The scattering length of the potential sech²(r)/r in the s wave, bounded by its Born series

In the continuum in three dimensions, H = −∇² + g v(r) (ħ = 1, mass ½), with v(r) = sech²(r)/r. At zero energy and ℓ = 0 the radial function R approaches 1 − a/r. How tightly do N Born terms confine a at g = −1.45 and g = 40, and what changes with ℓ = 1?

Bounds are rounded outwards (lower ones down, upper ones up), as is the limit on the eigenvalues x, but coefficients in formulas go to the nearest. Percentages, except shares of μ, come from the printed numbers.

In the Born series a = m₀g − m₁g² + m₂g³ − …, each order inserts v and the zero-energy Green function 1/max(r, s) once more. Piecewise Taylor polynomials enclose these nested integrals in 0.4 s:

m₀ = ∫ r² v dr ≈ 0.6931472
m₁ ≈ 0.3862944, m₂ ≈ 0.2387949, m₃ ≈ 0.1501339, m₄ ≈ 0.09471500, m₅ ≈ 0.05979735, m₆ ≈ 0.03775873

These are moments of a positive measure μ on the eigenvalues x of the Birman–Schwinger kernel K = √v (−∇²)⁻¹ √v, and a = ∫ g dμ/(1 + gx). Here Tr K ≈ 1.0000 and Tr K² ≈ 0.42594, which exceeds each x², so 0 < x < 1/1.53. For g > −1.53, Jensen's inequality for dμ shows that 0.693147g/(1 + 0.557305g) is below a for repulsion and above it for attraction. For x dμ it gives a ≤ 0.693147g − 0.386294g²/(1 + 0.618168g). For (1 − 1.53x)dμ, whose mean is (m₁ − 1.53m₂)/(m₀ − 1.53m₁) ≈ 0.205042, it gives a ≥ 0.148796g/(1 + 0.205042g) + 0.544351g/(1 + 100g/153). With m₀m₂ − m₁² ≈ 0.016297, m₀m₃ − m₁m₂ ≈ 0.011820 and m₁m₃ − m₂² ≈ 0.00097288, the two-point Gauss rule sharpens the first formula to (0.693147g + 0.116436g²)/(1 + 0.725287g + 0.0596978g²). Decimals are shown rounded, while these formulas, the Born sums and the bounds use unrounded ones. The tables use such rules for N moments, fixing nodes at the ends of the range as needed (Radau, Lobatto), and gaps are relative to a as found by direct integration.

At g = −1.45 the sector has no bound state, since 1.45 < 1.53:
N | Born sum | lower | upper | gap
1 | −1.005 | −19.3 | −1.0 | 176%
2 | −1.817 | −16.6 | −5.2 | 110%
3 | −2.545 | −15.5 | −8.8 | 64%
4 | −3.209 | −14.4 | −10.29 | 40%
5 | −3.816 | −11.7 | −10.3958 | 13%
6 | −4.372 | −10.53 | −10.40336 | 1.2%
7 | −4.881 | −10.4077 | −10.4035988 | 0.039%
Direct integration (uncertified) gives −10.4036077, so the four-term sum misses by 69% and the Gauss rule by 1.1%.

At g = 40 the series diverges, its radius being below m₀/m₁ ≈ 1.794:
N | Born sum | lower | upper | gap
1 | 27.73 | 1.02 | 27.8 | 1400%
2 | −590.3 | 1.19 | 4.96 | 197%
3 | 14690 | 1.44 | 3.71 | 119%
4 | −369700 | 1.70 | 3.20 | 78%
5 | 9329000 | 1.72 | 2.12 | 21%
6 | −2.356×10⁸ | 1.876 | 2.10 | 12%
7 | 5.951×10⁹ | 1.879 | 1.935 | 2.9%
Direct integration (uncertified) gives 1.914, so the upper bound has 86% of the slack at N = 4.

With ℓ = 1, R approaches r − a/r²:
m₀ = ∫ r⁴ v dr/3 ≈ 0.4507713
m₁ ≈ 0.02635855, m₂ ≈ 0.002598671, m₃ ≈ 0.0002943037
Now Tr K ≈ 0.33333 and Tr K² ≈ 0.020441, so 0 < x < 1/6.9. For g > −6.9, 0.343094g/(1 + 0.0313418g) + 0.107677g/(1 + 10g/69) ≤ a ≤ 0.450771g − 0.0263585g²/(1 + 0.0985893g). At g = −1.45 that is −0.71885 ≤ a ≤ −0.71828, around the integrated −0.7185329, a gap of 0.079% instead of 64%. The Gauss rule (0.450771g + 0.0343262g²)/(1 + 0.134624g + 0.00210712g²) gives a ≤ −0.7185239. Numerically, the largest x is 1/8.124 instead of 1/1.584, and its share of μ 33% instead of 86%.